Conserved strings in five Pauli strings on three qubits

Each site has a spin ½ with Pauli matrices X, Y, Z, and a string is a product of these. Find the lowest eigenvalue E₀, and the next, of
  (a) H = 2Z₂ − 2X₁X₂ + 3Z₁Z₂ − Y₁X₂Z₃ − Z₁Z₂Z₃
  (b) H = Z₂ + X₁X₂ + 2Z₁Z₂ + Y₁X₂Z₃ − Z₁Z₂Z₃
  (c) H = −4Z₂ − 3X₁X₂ − Z₁Z₂ − 3Y₁X₂Z₃ + 2Z₁Z₂Z₃

Lower bounds are rounded down.

(a) A sum Σ aP of mutually anticommuting strings squares to Σ a², so it is at least −√(Σ a²). Splitting the terms into such groups,
  −2X₁X₂ + 2Z₂ − Y₁X₂Z₃ ≥ −√(4 + 4 + 1) = −3
  3Z₁Z₂ − Z₁Z₂Z₃ ≥ −4 (term by term)
and E₀ ≥ −7.

The independent strings q₁ = Z₁Z₂ and q₂ = Z₁Z₂Z₃ commute with each other and with every term, so each can be set to ±1. Since Z₁Z₂ = q₁, Z₁Z₂Z₃ = q₂,
  H = 3q₁ − q₂ + 2Z₂ − 2X₁X₂ − Y₁X₂Z₃.
Here Z₂, X₁X₂ and Y₁X₂Z₃ anticommute. In a sector their sum is traceless, and gives a square root with either sign.

Each row is a sector. Its lowest level is the constant, if any, minus the length of each vector of coefficients.
q₁ q₂ | constant | coefficients of Z₂, X₁X₂, Y₁X₂Z₃ | lowest level
+ + | 2 | (2, −2, −1) | −1
+ − | 4 | (2, −2, −1) | 1
− + | −4 | (2, −2, −1) | −7
− − | −2 | (2, −2, −1) | −5

Each choice of the q's and of the roots' signs holds one state. So E₀ = −7, with one state. The next level is −5, and the gap is 2. The first bound was already exact.

(b) Grouping the terms,
  X₁X₂ + Z₂ + Y₁X₂Z₃ ≥ −√(1 + 1 + 1) = −√3
  2Z₁Z₂ − Z₁Z₂Z₃ ≥ −3 (term by term)
and E₀ ≥ −3 − √3 ≥ −4.7321.

As before,
  H = 2q₁ − q₂ + Z₂ + X₁X₂ + Y₁X₂Z₃.

q₁ q₂ | constant | coefficients of Z₂, X₁X₂, Y₁X₂Z₃ | lowest level
+ + | 1 | (1, 1, 1) | 1 − √3 ≈ −0.732
+ − | 3 | (1, 1, 1) | 3 − √3 ≈ 1.268
− + | −3 | (1, 1, 1) | −3 − √3 ≈ −4.732
− − | −1 | (1, 1, 1) | −1 − √3 ≈ −2.732

Each choice of the q's and of the roots' signs holds one state. So E₀ = −3 − √3 ≈ −4.7321, with one state. The next level is −1 − √3, and the gap is 2. The first bound was already exact.

(c) Grouping the terms,
  −3X₁X₂ − 4Z₂ − 3Y₁X₂Z₃ ≥ −√(9 + 16 + 9) = −√34
  −Z₁Z₂ + 2Z₁Z₂Z₃ ≥ −3 (term by term)
and E₀ ≥ −3 − √34 ≥ −8.8310.

As before,
  H = −q₁ + 2q₂ − 4Z₂ − 3X₁X₂ − 3Y₁X₂Z₃.

q₁ q₂ | constant | coefficients of Z₂, X₁X₂, Y₁X₂Z₃ | lowest level
+ + | 1 | (−4, −3, −3) | 1 − √34 ≈ −4.831
+ − | −3 | (−4, −3, −3) | −3 − √34 ≈ −8.831
− + | 3 | (−4, −3, −3) | 3 − √34 ≈ −2.831
− − | −1 | (−4, −3, −3) | −1 − √34 ≈ −6.831

Each choice of the q's and of the roots' signs holds one state. So E₀ = −3 − √34 ≈ −8.8310, with one state. The next level is −1 − √34, and the gap is 2. The first bound was already exact.